Barta's bound for the XXZ model on a ring of 8 with one edge capped

For 9 spins 1/2, H = Σ (−SᵢˣSⱼˣ − SᵢʸSⱼʸ − 0.5 SᵢᶻSⱼᶻ) over 10 bonds: 1–2, 1–8, 1–9, 2–3, 2–9, 3–4, 4–5, 5–6, 6–7, 7–8. Bound the lowest energy E with total Sᶻ = 1/2, and the step from E to the lowest energy with Sᶻ = 3/2.

Bounds are rounded outwards (lower ones down, upper ones up) unless marked “about”, and the stars' minima are rounded down. Errors and the step's range come from the printed bounds.

Every exchange element is −1/2, though the graph has odd loops, so E ≥ min Hψ/ψ for any ψ > 0 on the 126 configurations with 4 spins down. If a counts antiparallel bonds, ψ = 1 has Hψ/ψ = −1.25 − 0.25a. As a is at most 9 and averages 10×2×4×5/(9×8) = 50/9, −3.5 ≤ E ≤ −2.638.

Take ψ = tᵃ with t = 1.09. Exchanging an antiparallel bond's spins adds −½t^(the change in a) to the diagonal energy. The worst configuration at each a:
a | configurations | down spins of the worst | Hψ/ψ
9 | 2 | {1,3,5,7} | 1 − ½(2t⁻¹ + 6t⁻² + t⁻³) ≥ −2.829
8 | 7 | {1,2,4,6} | 0.75 − ½(t + 1 + 3t⁻¹ + 3t⁻²) ≥ −2.934
7 | 30 | {1,3,5,8} | 0.5 − ½(t² + t + 2 + t⁻¹ + 2t⁻²) ≥ −2.940
6 | 24 | {1,2,5,6} | 0.25 − ½(2t² + 2t + 2t⁻¹) ≥ −2.946
5 | 34 | {2,3,6,7} | −½(4t² + t) ≥ −2.922
4 | 20 | {3,4,7,8} | −0.25 − ½(2t³ + 2t²) ≥ −2.734
3 | 4 | {2,3,4,5} | −0.5 − ½(2t² + t) ≥ −2.234
2 | 5 | {3,4,5,6} | −0.75 − ½(t³ + t²) ≥ −1.992
So E ≥ −2.946. Raising t worsens the row a = 6, and lowering it a = 7. Numerically, those values of a hold 22% and 35% of the true state's weight.

For comparison, a star of d bonds with Sᶻ = m has its lowest level at −Δ/4 − ½√((d+1)²/4 + (Δ² − 1)m²) if |m| ≤ (d − 1)/2, where Δ = −0.5 is the zz coupling. Its polarized states, at Δd/4, lie higher. H is half the sum of the stars of 2 and 3 bonds around every site, with the minima 0.125 − ½√(1.5² − 0.75×0.5²) and 0.125 − 4/4, so E ≥ ½(−7×0.594 − 2×0.875) = −2.954.

The eigenvector certifies −2.74793 ≤ E ≤ −2.74792. Barta's and Rayleigh's bounds, each optimized, with parameters counted after symmetry and errors relative to that upper end:
  tᵃ (1 parameter): −2.941 (7.0%) and −2.723 (0.91%)
  a factor per bond and site (10 parameters): −2.911 (5.9%) and −2.728 (0.72%)
  + pairs at distance 2 (15 parameters): −2.842 (3.4%) and −2.7455 (0.088%)
  + all pairs (19 parameters): −2.7551 (0.26%) and −2.74787 (0.0018%)
Rayleigh's best t is about 1.162, and at its unrounded value Barta's bound is about −3.3.

With 3 spins down, such functions give [−2.6, −2.58807]. So by them alone the step lies between −2.6 + 2.74787 = 0.14787 and −2.58807 + 2.7551 = 0.16703. That sector's eigenvector certifies [−2.58827, −2.58826], and the two eigenvectors narrow the difference to [0.15965, 0.15967].